# Bounds from the two-particle reduced Hamiltonian: 3 electrons in 5 orbitals of ScCl₂ with its Sc–Cl3 bond stretched to 2.70 Å

ScCl₂, linear at the metal, with its Sc–Cl3 bond stretched from 2.27 to 2.70 Å. It lies along z. We keep 3 electrons in 5 localized ROHF/def2-SVP orbitals of the doublet, and freeze the other 52. Filled in the mean field: 1 = px(Cl2). Half filled: 2 = sd(Sc). Empty: 3 = dxy(Sc), 4 = dyz(Sc), 5 = dxz(Sc).

H = Σ h_pq E_pq + ½ Σ (pq|rs) (E_pq E_rs − δ_qr E_ps), where E_pq = a†_p↑ a_q↑ + a†_p↓ a_q↓. It is defined by these rounded integrals, in units of 10 millihartree, with h_pq = h_qp and (pq|rs) = (qp|rs) = (rs|pq). Any others are zero.
h11 = −118, h22 = −78, h33 = −80, h44 = −79, h55 = −79, h15 = 1
(11|11) = 50, (11|22) = 22, (11|33) = 22, (11|44) = 24, (11|55) = 25, (22|22) = 42, (22|33) = 45, (22|44) = 45, (22|55) = 45, (33|33) = 55, (33|44) = 51, (33|55) = 51, (44|44) = 54, (44|55) = 50, (55|55) = 54
(15|15) = 2, (23|23) = 3, (24|24) = 1, (25|25) = 1, (34|34) = 2, (35|35) = 2, (45|45) = 2
(11|15) = −5, (22|15) = 4, (33|15) = 4, (44|15) = 4, (55|15) = 4
(23|45) = 1

Proved bounds are rounded outwards, and the gaps between them come from the printed numbers. Means, estimates and other approximate numbers below are rounded one at a time, so a list of them can miss its exact total in the last digit, and one that shows as zero may just be small. The bounds and gains that are used to compare choices come from unrounded coefficients, so a proof with rounded ones can differ from them. Choices that are combined are tuned again together, so their gains do not simply add.

The aim is to bound the lowest energy E of 3 electrons from below, with a proof that diagonalizes only a two-particle matrix.

## A trial state

H is small enough to diagonalize numerically, so we use the ground state and its energy to choose a short trial state, allowing up to nine configurations and 36 determinants in all. For an upper bound, mix these configurations, where |20↑00⟩ means a†_1↑ a†_1↓ a†_3↑ acting on the vacuum, and so on:
φ1 = |20↑00⟩
φ2 = |00↑02⟩
The determinant |20↑00⟩ has the energy −2·118 − 80 + 50 + 2·22 = −222. By the Slater–Condon rules, the lower triangle of ⟨φi|H + 222|φj⟩ is
φ1: 0
φ2: 2, 138
Take ψ = 50 φ1 − φ2. Then ⟨ψ|H + 222|ψ⟩ = −62 and ⟨ψ|ψ⟩ = 2501, so E ≤ −222 − 62/2501 ≤ −222.02.

## Putting every pair in the lowest pair state

Each of N particles belongs to N − 1 pairs, so H is the sum over all pairs of M/(N − 1), where M = h(1) + h(2) + (N − 1) v(1, 2) is Coleman's reduced Hamiltonian for two particles, and v is the repulsion. If M's lowest eigenvalue is m, then M − m is a sum of projectors on pair states, each of which contributes the square of an operator that removes a pair. There are N(N − 1)/2 pairs, so E ≥ N m/2.

Write s12 for the singlet pair state of orbitals 1 and 2, t12 for their triplets, and so on. The diagonal of M is 2 h_pp + (N − 1)(pp|pp) for s_pp, and h_pp + h_qq + (N − 1)((pp|qq) ± (pq|pq)) for s_pq and t_pq. All eigenvalues below include the off-diagonal elements too, and were bounded in exact arithmetic.

With N = 3 electrons, the diagonal is
s11 −136, s12 −152, s13 −154, s14 −149, s15 −143, s22 −72, s23 −62, s24 −65, s25 −65, s33 −50, s34 −53, s35 −53, s44 −50, s45 −54, s55 −50
t12 −152, t13 −154, t14 −149, t15 −151, t23 −74, t24 −69, t25 −69, t34 −61, t35 −61, t45 −62
Its lowest singlet and triplet eigenvalues are at least −154.8 and −154.87, so E ≥ −1.5·154.87 = −232.305.

The same can be done with the 7 holes. The completely filled state has the energy 881. Holes repel each other as electrons do, and their one-particle matrix is minus the Fock matrix of that state, h′_pq = −h_pq − Σ_r (2 (pq|rr) − (pr|rq)):
h′11 = −116, h′22 = −273, h′33 = −306, h′44 = −310, h′55 = −310, h′15 = −24

With N = 7 holes, the diagonal is
s11 68, s12 −257, s13 −290, s14 −282, s15 −264, s22 −294, s23 −291, s24 −307, s25 −307, s33 −282, s34 −298, s35 −298, s44 −296, s45 −308, s55 −296
t12 −257, t13 −290, t14 −282, t15 −288, t23 −327, t24 −319, t25 −319, t34 −322, t35 −322, t45 −332
Its lowest singlet and triplet eigenvalues are at least −310 and −332, so E ≥ 881 − 3.5·332 = −281.

Electrons do better, so go on with electrons. The bound is still about 10.3 below the upper bound.

## Limits on how the pairs can be distributed

From now on let s12 and t12 also stand for the mean numbers of electron pairs in those states, and n1 for the mean number of electrons in orbital 1. Counting pairs gives 2 n1 = 2 s11 + Σ_q (s1q + t1q), over q ≠ 1. The bound lets all 3 pairs sit in one state, which fermions can't do. None of these quantities can be negative:
- 1.5 − Σ s, summed over all singlet states, which is half the excess of the total spin squared over its least value.
- 1 − n_p + s_pp, 2 − n_p − n_q + 2 s_pq and 6 − 3 n_p − 3 n_q + 2 t_pq, from squaring the operators that add a pair of electrons (the Q condition).
- n_p − 2 s_pp, n_p + s_pq − t_pq and 3 n_p − 3 s_pq − t_pq, from squaring the operators that flip a spin in p, or move a particle from p to q without or with a spin matrix (the G condition).
Subtracting any positive multiples of them from H only lowers it, and changes only the diagonal of M and a constant. Subtracting x s_pq or x t_pq lowers that element by 2x, and subtracting x n_p lowers each element by x for each of its particles in p.

Optimizing all 71 quantities together shows that they could raise the bound to about −227.08 (computed, not proved), and we look for a short proof that comes close to that. We add a few quantities at a time, and stop when the rest would close little of the gap to the upper bound.

## Round 1

The bound so far would be reached by about these numbers of pairs, after sharing out any under 0.1 among the rest:
t13 = 3
They imply n ≈ (1.50, 0.00, 1.50, 0.00, 0.00), against (2.00, 0.00, 1.00, 0.00, 0.00) in ψ. By itself a quantity can help only if it is negative for these numbers, and it can be used most heavily if it is nearly zero in ψ. Each table has a selection of the quantities not yet subtracted. Of those that are clearly negative, it has up to seven that are most negative compared with their effect on M, and any with Σ s. Of those that are clearly positive, it has the one that is smallest in ψ. The last column is what each quantity would add alone, with the best multiples (computed, not proved).

| quantity | for these numbers | in ψ | gain |
| --- | --- | --- | --- |
| 1.5 − Σ s | 1.50 | 0.00 | 0.0 |
| 1 − n1 + s11 | −0.50 | 0.00 | 0.9 |
| 1 − n3 + s33 | −0.50 | 0.00 | 0.3 |
| 2 − n1 − n3 + 2 s13 | −1.00 | 0.00 | 0.0 |
| n1 + s13 − t13 | −1.50 | 1.00 | 0.0 |
| n3 + s13 − t13 | −1.50 | 0.00 | 0.0 |

Optimizing these together, and leaving out those that add little, leads us to subtract
4.7(1.5 − Σ s) + 16.6(1 − n1 + s11) + 2(n3 + s13 − t13)

This leaves the constant 23.65 to pay, and the diagonal of M becomes
s11 −126.6, s12 −126, s13 −134, s14 −123, s15 −117, s22 −62.6, s23 −54.6, s24 −55.6, s25 −55.6, s33 −44.6, s34 −45.6, s35 −45.6, s44 −40.6, s45 −44.6, s55 −40.6
t12 −135.4, t13 −135.4, t14 −132.4, t15 −134.4, t23 −76, t24 −69, t25 −69, t34 −63, t35 −63, t45 −62
Its lowest singlet and triplet eigenvalues are at least −136.6 and −136.6, so E ≥ −1.5·136.6 − 23.65 = −228.55.

## Round 2

The bound so far would be reached by about these numbers of pairs, after sharing out any under 0.1 among the rest:
s11 = 0.97, s15 = 0.53, t12 = 1.5
They imply n ≈ (1.99, 0.75, 0.00, 0.00, 0.27).

| quantity | for these numbers | in ψ | gain |
| --- | --- | --- | --- |
| n1 − 2 s11 | 0.05 | 0.00 | 0.0 |
| 2 − n1 − n2 + 2 s12 | −0.74 | 0.00 | 1.4 |
| n2 + s12 − t12 | −0.75 | 0.00 | 1.4 |
| 6 − 3 n1 − 3 n5 + 2 t15 | −0.75 | 0.00 | 1.5 |
| 3 n5 − 3 s15 − t15 | −0.80 | 0.00 | 1.3 |

Optimizing these together with the ones subtracted earlier, and leaving out those that add little, leads us to subtract, in all,
24(1 − n1 + s11) + 4.2(6 − 3 n1 − 3 n5 + 2 t15)

This leaves the constant 49.2 to pay, and the diagonal of M becomes
s11 −110.8, s12 −115.4, s13 −117.4, s14 −112.4, s15 −93.8, s22 −72, s23 −62, s24 −65, s25 −52.4, s33 −50, s34 −53, s35 −40.4, s44 −50, s45 −41.4, s55 −24.8
t12 −115.4, t13 −117.4, t14 −112.4, t15 −118.6, t23 −74, t24 −69, t25 −56.4, t34 −61, t35 −48.4, t45 −49.4
Its lowest singlet and triplet eigenvalues are at least −118.61 and −118.6, so E ≥ −1.5·118.61 − 49.2 = −227.115.

## Where the slack is

As we saw, all the quantities together give about −227.08. They only change the diagonal of M. The full D, Q and G conditions, whose squares also mix different orbitals, would give about −222.03 with the same limit on the spin (both computed, not proved).

The lower bound is at most 5.10 below the upper bound. Evaluating each nonnegative part in ψ shows where that slack lies.

| part | slack |
| --- | --- |
| 24(1 − n1 + s11) | 0.01 |
| 4.2(6 − 3 n1 − 3 n5 + 2 t15) | 0.00 |
| the pairs above the lowest eigenvalue of M | 5.08 |
| rounding of the total and of the rows above | 0.01 |

## Result

So, rounding outwards, −227.12 ≤ E ≤ −222.02 is proved for this Hamiltonian. The window is 5.10 wide (about 51 millihartree). Diagonalizing in floating point gives E ≈ −222.03, which isn't part of the proof.

# The same method for 4 electrons in 6 orbitals of methylmagnesium chloride with its C–Mg bond stretched to 3.45 Å

Methylmagnesium chloride (CH₃ClMg, SMILES C[Mg]Cl), with its C–Mg bond stretched from 2.09 to 3.45 Å. Its heavy atoms lie in the xy plane. Bond lengths in Å: C–H6 1.09. We keep 4 electrons in 6 localized RHF/cc-pVDZ orbitals, and freeze the other 34. Filled in the mean field: 1 = σ(C–H6), 2 = σ(C–Mg). Empty: 3 = p(Mg), 4 = pz(Mg), 5 = σ*(C–Mg), 6 = σ*(C–H6). Only the repulsion integrals that round to at least 20 millihartree in size are kept, and the mean field of the others is included in h.

H = Σ h_pq E_pq + ½ Σ (pq|rs) (E_pq E_rs − δ_qr E_ps), where E_pq = a†_p↑ a_q↑ + a†_p↓ a_q↓. It is defined by these rounded integrals, in units of 10 millihartree, with h_pq = h_qp and (pq|rs) = (qp|rs) = (rs|pq). Any others are zero.
h11 = −198, h22 = −127, h33 = −56, h44 = −56, h55 = −110, h66 = −111, h12 = −7, h16 = −12, h23 = 2, h25 = −34, h26 = −5, h35 = 6, h36 = −1, h56 = −4
(11|11) = 70, (11|22) = 32, (11|33) = 13, (11|44) = 13, (11|55) = 32, (11|66) = 63, (22|22) = 35, (22|33) = 19, (22|44) = 19, (22|55) = 33, (22|66) = 32, (33|33) = 26, (33|44) = 23, (33|55) = 21, (33|66) = 13, (44|44) = 25, (44|55) = 21, (44|66) = 13, (55|55) = 34, (55|66) = 32, (66|66) = 63
(12|12) = 2, (15|15) = 2, (16|16) = 15, (23|23) = 2, (24|24) = 2, (25|25) = 12, (34|34) = 2, (35|35) = 2, (45|45) = 3, (56|56) = 2
(11|25) = 14, (11|26) = 3, (22|12) = 2, (22|16) = 6, (22|23) = −2, (22|25) = 8, (33|25) = −4, (44|25) = −5, (55|16) = 6, (55|25) = 7, (66|25) = 14, (66|26) = 2
(12|15) = 2, (16|25) = 5, (23|35) = −2, (24|45) = −2

The aim is to bound the lowest energy E of 4 electrons from below, with a proof that diagonalizes only a two-particle matrix.

## A trial state

H is small enough to diagonalize numerically, so we use the ground state and its energy to choose a short trial state, allowing up to nine configurations and 36 determinants in all. For an upper bound, mix these configurations, where |20↑0↓0⟩ means a†_1↑ a†_1↓ a†_3↑ a†_5↓ acting on the vacuum, and so on:
φ1 = |220000⟩
φ2 = |200020⟩
φ3 = |020002⟩
φ4 = |↑↑00↓↓⟩ − |↑↓00↑↓⟩ − |↓↑00↓↑⟩ + |↓↓00↑↑⟩
φ5 = |000022⟩
φ6 = |20↑0↓0⟩ − |20↓0↑0⟩
φ7 = |↑↓0020⟩ − |↓↑0020⟩
φ8 = |202000⟩
φ9 = |2↑↓000⟩ − |2↓↑000⟩
The determinant |220000⟩ has the energy −2·198 − 2·127 + 70 + 35 + 4·32 − 2·2 = −421. By the Slater–Condon rules, the lower triangle of ⟨φi|H + 421|φj⟩ is
φ1: 0
φ2: 12, 33
φ3: 15, 0, 171
φ4: 20, 20, 20, 492
φ5: 0, 15, 12, 20, 200
φ6: 0, 12, 0, 0, 0, 80
φ7: 0, −14, 0, 8, 0, 0, 120
φ8: 2, 2, 0, 0, 0, 12, 0, 61
φ9: 0, 0, 0, 0, 0, −28, 0, 4, 42
Take ψ = 50 φ1 − 17 φ2 − 4 φ3 − φ4 + 2 φ5 + 3 φ6 − 2 φ7 − 2 φ8 + 2 φ9. Then ⟨ψ|H + 421|ψ⟩ = −16595 and ⟨ψ|ψ⟩ = 2851, so E ≤ −421 − 16595/2851 ≤ −426.82.

## Putting every pair in the lowest pair state

All eigenvalues below include the off-diagonal elements too, and were bounded in exact arithmetic.

With N = 4 electrons, the diagonal is
s11 −186, s12 −223, s13 −215, s14 −215, s15 −206, s16 −75, s22 −149, s23 −120, s24 −120, s25 −102, s26 −142, s33 −34, s34 −37, s35 −97, s36 −128, s44 −37, s45 −94, s46 −128, s55 −118, s56 −119, s66 −33
t12 −235, t13 −215, t14 −215, t15 −218, t16 −165, t23 −132, t24 −132, t25 −174, t26 −142, t34 −49, t35 −109, t36 −128, t45 −112, t46 −128, t56 −131
Its lowest singlet and triplet eigenvalues are at least −234.34 and −237.74, so E ≥ −2·237.74 = −475.48.

The same can be done with the 8 holes. The completely filled state has the energy 365. Holes repel each other as electrons do, and their one-particle matrix is minus the Fock matrix of that state, h′_pq = −h_pq − Σ_r (2 (pq|rr) − (pr|rq)):
h′11 = −159, h′22 = −160, h′33 = −142, h′44 = −140, h′55 = −181, h′66 = −241, h′12 = 5, h′16 = −12, h′25 = −21, h′26 = −3, h′35 = −6, h′36 = 1, h′56 = 4

With N = 8 holes, the diagonal is
s11 172, s12 −81, s13 −210, s14 −208, s15 −102, s16 146, s22 −75, s23 −155, s24 −153, s25 −26, s26 −177, s33 −102, s34 −107, s35 −162, s36 −292, s44 −105, s45 −153, s46 −290, s55 −124, s56 −184, s66 −41
t12 −109, t13 −210, t14 −208, t15 −130, t16 −64, t23 −183, t24 −181, t25 −194, t26 −177, t34 −135, t35 −190, t36 −292, t45 −195, t46 −290, t56 −212
Its lowest singlet and triplet eigenvalues are at least −294.48 and −294.99, so E ≥ 365 − 4·294.99 = −814.96.

Electrons do better, so go on with electrons. The bound is still about 48.7 below the upper bound.

## Limits on how the pairs can be distributed

From now on let s12 and t12 also stand for the mean numbers of electron pairs in those states, and n1 for the mean number of electrons in orbital 1. Counting pairs gives 3 n1 = 2 s11 + Σ_q (s1q + t1q), over q ≠ 1. The bound lets all 6 pairs sit in one state, which fermions can't do. None of these quantities can be negative:
- 3 − Σ s, summed over all singlet states, which is half the excess of the total spin squared over its least value.
- 1 − n_p + s_pp, 2 − n_p − n_q + 2 s_pq and 6 − 3 n_p − 3 n_q + 2 t_pq, from squaring the operators that add a pair of electrons (the Q condition).
- n_p − 2 s_pp, n_p + s_pq − t_pq and 3 n_p − 3 s_pq − t_pq, from squaring the operators that flip a spin in p, or move a particle from p to q without or with a spin matrix (the G condition).
Subtracting x s_pq or x t_pq lowers that element by 3x, and subtracting x n_p lowers each element by x for each of its particles in p.

Optimizing all 103 quantities together shows that they could raise the bound to about −446.68 (computed, not proved), and we look for a short proof that comes close to that.

## Round 1

The bound so far would be reached by about these numbers of pairs, after sharing out any under 0.1 among the rest:
t12 = 5.89, t56 = 0.11
They imply n ≈ (1.96, 1.96, 0.00, 0.00, 0.04, 0.04), against (1.98, 1.77, 0.01, 0.00, 0.22, 0.02) in ψ. The last column is what each quantity would add alone, with the best multiples (computed, not proved).

| quantity | for these numbers | in ψ | gain |
| --- | --- | --- | --- |
| 3 − Σ s | 3.00 | 0.00 | 0.0 |
| 1 − n1 + s11 | −0.96 | 0.01 | 12.1 |
| 1 − n2 + s22 | −0.96 | 0.11 | 10.3 |
| 2 − n1 − n2 + 2 s12 | −1.93 | 0.01 | 1.4 |
| n1 + s12 − t12 | −3.93 | 0.23 | 2.5 |
| n2 + s12 − t12 | −3.93 | 0.02 | 2.7 |
| n5 + s56 − t56 | −0.07 | 0.22 | 0.6 |
| n6 + s56 − t56 | −0.07 | 0.01 | 0.8 |

Optimizing these together, and leaving out those that add little, leads us to subtract
1.6(3 − Σ s) + 11.9(1 − n1 + s11) + 11.9(1 − n2 + s22)

This leaves the constant 28.6 to pay, and the diagonal of M becomes
s11 −193.1, s12 −194.4, s13 −198.3, s14 −198.3, s15 −189.3, s16 −58.3, s22 −156.1, s23 −103.3, s24 −103.3, s25 −85.3, s26 −125.3, s33 −29.2, s34 −32.2, s35 −92.2, s36 −123.2, s44 −32.2, s45 −89.2, s46 −123.2, s55 −113.2, s56 −114.2, s66 −28.2
t12 −211.2, t13 −203.1, t14 −203.1, t15 −206.1, t16 −153.1, t23 −120.1, t24 −120.1, t25 −162.1, t26 −130.1, t34 −49, t35 −109, t36 −128, t45 −112, t46 −128, t56 −131
Its lowest singlet and triplet eigenvalues are at least −215.12 and −215.11, so E ≥ −2·215.12 − 28.6 = −458.84.

## Round 2

The bound so far would be reached by about these numbers of pairs, after sharing out any under 0.1 among the rest:
s11 = 1.44, s12 = 1.16, s15 = 0.39, t12 = 1.92, t13 = 0.53, t15 = 0.56
They imply n ≈ (2.48, 1.03, 0.18, 0.00, 0.32, 0.00).

| quantity | for these numbers | in ψ | gain |
| --- | --- | --- | --- |
| 3 n2 − 3 s12 − t12 | −2.32 | 0.04 | 4.1 |
| 2 − n1 − n3 + 2 s13 | −0.66 | 0.02 | 0.9 |
| 6 − 3 n1 − 3 n3 + 2 t13 | −0.91 | 0.05 | 1.6 |
| 6 − 3 n1 − 3 n4 + 2 t14 | −1.44 | 0.05 | 4.0 |
| 6 − 3 n1 − 3 n5 + 2 t15 | −1.27 | 0.04 | 2.1 |
| n5 + s15 − t15 | 0.15 | 0.01 | 0.0 |
| 3 n5 − 3 s15 − t15 | −0.78 | 0.02 | 1.2 |
| 6 − 3 n1 − 3 n6 + 2 t16 | −1.44 | 0.01 | 11.0 |

Optimizing these together with the ones subtracted earlier, and leaving out those that add little, leads us to subtract, in all,
25.2(1 − n1 + s11) + 5(1 − n2 + s22) + 1.2(6 − 3 n1 − 3 n5 + 2 t15) + 8.8(6 − 3 n1 − 3 n6 + 2 t16)

This leaves the constant 90.2 to pay, and the diagonal of M becomes
s11 −151.2, s12 −162.8, s13 −159.8, s14 −159.8, s15 −147.2, s16 6.6, s22 −154, s23 −115, s24 −115, s25 −93.4, s26 −110.6, s33 −34, s34 −37, s35 −93.4, s36 −101.6, s44 −37, s45 −90.4, s46 −101.6, s55 −110.8, s56 −89, s66 19.8
t12 −174.8, t13 −159.8, t14 −159.8, t15 −166.4, t16 −136.2, t23 −127, t24 −127, t25 −165.4, t26 −110.6, t34 −49, t35 −105.4, t36 −101.6, t45 −108.4, t46 −101.6, t56 −101
Its lowest singlet and triplet eigenvalues are at least −178.63 and −178.62, so E ≥ −2·178.63 − 90.2 = −447.46.

## Where the slack is

As we saw, all the quantities together give about −446.68. They only change the diagonal of M. The full D, Q and G conditions, whose squares also mix different orbitals, would give about −427.16 with the same limit on the spin (both computed, not proved).

The lower bound is at most 20.64 below the upper bound.

| part | slack |
| --- | --- |
| 25.2(1 − n1 + s11) | 0.18 |
| 5(1 − n2 + s22) | 0.55 |
| 1.2(6 − 3 n1 − 3 n5 + 2 t15) | 0.04 |
| 8.8(6 − 3 n1 − 3 n6 + 2 t16) | 0.07 |
| the pairs above the lowest eigenvalue of M | 19.79 |
| rounding of the total and of the rows above | 0.01 |

## Result

So −447.46 ≤ E ≤ −426.82 is proved for this Hamiltonian. The window is 20.64 wide (about 206 millihartree). Diagonalizing in floating point gives E ≈ −427.05, which isn't part of the proof.